Five electrons on a sphere around a monopole

Five electrons move on a continuous sphere of radius R = 0.5 bohr, pierced evenly by one flux quantum (all Landau levels, no Zeeman term). In units of R and ħ²/mR², and with kinetic momenta π, H = Σ½πᵢ² + ΣV over ten pairs, with V = 0.5/r along the chord r. E is the lowest level with S = 1/2, L = 3/2.

Bounds are rounded outwards (lower ones down, upper ones up); a tiny safety margin can shift even round values. Gaps come from the printed numbers.

Shells l = 1/2, 3/2, 5/2, 7/2, … have energies 0.25, 1.75, 4.25, 7.75, … This symmetry first occurs in the configuration (1/2)⁴(3/2), and has 1, 2, 5, 4, 4, 13, 1, … multiplets at kinetic energies 2.75, 4.25, 5.75, 6.75, 7.25, 8.25, 8.75, … So r ≤ 2 gives E ≥ 2.75 + 10 × 0.25 = 5.25.

In Legendre polynomials 1/r = ΣPₖ and r = 4/3 − (4/5)P₁ − (4/21)P₂ − (4/45)P₃ − … By exchange symmetry and angular momentum J, that state and the first of some other symmetries have these numbers of pairs.
pair | J | ⟨1/r⟩ = ⟨P₀⟩ + ⟨P₁⟩ + … | ⟨r⟩ | S = 1/2, L = 3/2 | S = 3/2, L = 3/2 | S = 3/2, L = 1/2 | S = 3/2, L = 5/2
(1/2)², antisymmetric | 0 | 1 − 1/3 = 2/3 | 8/5 | 3 | 3/2 | 3/2 | 3/2
(1/2)², symmetric | 1 | 1 + 1/9 = 10/9 | 56/45 | 3 | 3/2 | 3/2 | 3/2
(1/2)(3/2), antisymmetric | 1 | 1 + 0 − 1/5 = 4/5 | 48/35 | 9/8 | 9/4 | 15/8 | 13/8
(1/2)(3/2), antisymmetric | 2 | 1 − 4/15 − 1/25 = 52/75 | 272/175 | 15/8 | 11/4 | 25/8 | 27/8
(1/2)(3/2), symmetric | 1 | 1 − 2/9 + 1/5 = 44/45 | 464/315 | 3/8 | 3/4 | 3/8 | 1/8
(1/2)(3/2), symmetric | 2 | 1 + 2/5 + 1/25 = 36/25 | 176/175 | 5/8 | 1/4 | 5/8 | 7/8
(3/2)², antisymmetric | 0 | 1 − 1/15 + 1/5 − 9/35 = 92/105 | 48/35 | 0 | 0 | 1 | 0
(3/2)², antisymmetric | 2 | 1 − 1/75 − 3/25 − 9/175 = 428/525 | 48/35 | 0 | 1 | 0 | 1
For S = 1/2, L = 3/2, first order is 2.75 + 0.5 × (2.0000 + 3.3333 + 0.9000 + 1.3000 + 0.3667 + 0.9000), so E ≤ 7.151. Bazley's V ≥ Π(ΠV⁻¹Π)⁻¹Π, with Π projecting on this configuration, puts 1/⟨r⟩ for ⟨1/r⟩, giving 2.75 + 0.5 × (1.8750 + 2.4107 + 0.8203 + 1.2063 + 0.2546 + 0.6214) ≈ 6.344, but the untouched levels start at 4.25, so only that much is proved.

Projecting V + c on all products under a kinetic cut leaves the others above cut − 10c. For example 1/(V + 0.9) ≈ 0.755 − 0.182P₁ − 0.113P₂ − 0.0772P₃ − … Against Rayleigh–Ritz there, relative to the Coulomb shift 4.28:
cut | multiplets | c | lower | upper | gap | time
5.75 | 3 | 0 | 5.750 | 7.140 | 32% | 30 ms
8.25 | 16 | 0.1 | 6.729 | 7.074 | 8.1% | 0.11 s
10.75 | 50 | 0.3 | 6.801 | 7.053 | 5.9% | 0.29 s
13.25 | 114 | 0.6 | 6.864 | 7.038 | 4.1% | 0.72 s
16.25 | 256 | 0.9 | 6.887 | 7.033 | 3.4% | 2.5 s
At the last cut c = 0 would give 6.834. Altogether 6.887 ≤ E ≤ 7.033. In the trial state's main configurations, the projected (and trial) state has weight 0.983 (0.972) in (1/2)⁴(3/2), 0.008 (0.012) in (1/2)²(3/2)³, 0.004 (0.005) in (1/2)³(3/2)(5/2), 0.003 (0.005) in (1/2)³(3/2)² and 0.001 (0.003) in (1/2)²(3/2)²(5/2), and its pairs average P₁ ≈ −0.122 (−0.125), P₂ ≈ −0.031 (−0.037) and P₃ ≈ −0.001 (−0.003).

The same method encloses those other symmetries' lowest levels.
symmetry | first in | first order | lowest level | against E
S = 3/2, L = 3/2 | (1/2)³(3/2)² | 4.25 + 0.5 × (1.0000 + 1.6667 + 1.8000 + 1.9067 + 0.7333 + 0.3600 + 0.8152) ≈ 8.391 | [8.20, 8.31] | 1.167 to 1.423 above
S = 3/2, L = 1/2 | (1/2)³(3/2)² | 4.25 + 0.5 × (1.0000 + 1.6667 + 1.5000 + 2.1667 + 0.3667 + 0.9000 + 0.8762) ≈ 8.488 | [8.27, 8.40] | 1.237 to 1.513 above
S = 3/2, L = 5/2 | (1/2)³(3/2)² | 4.25 + 0.5 × (1.0000 + 1.6667 + 1.3000 + 2.3400 + 0.1222 + 1.2600 + 0.8152) ≈ 8.502 | [8.28, 8.41] | 1.247 to 1.523 above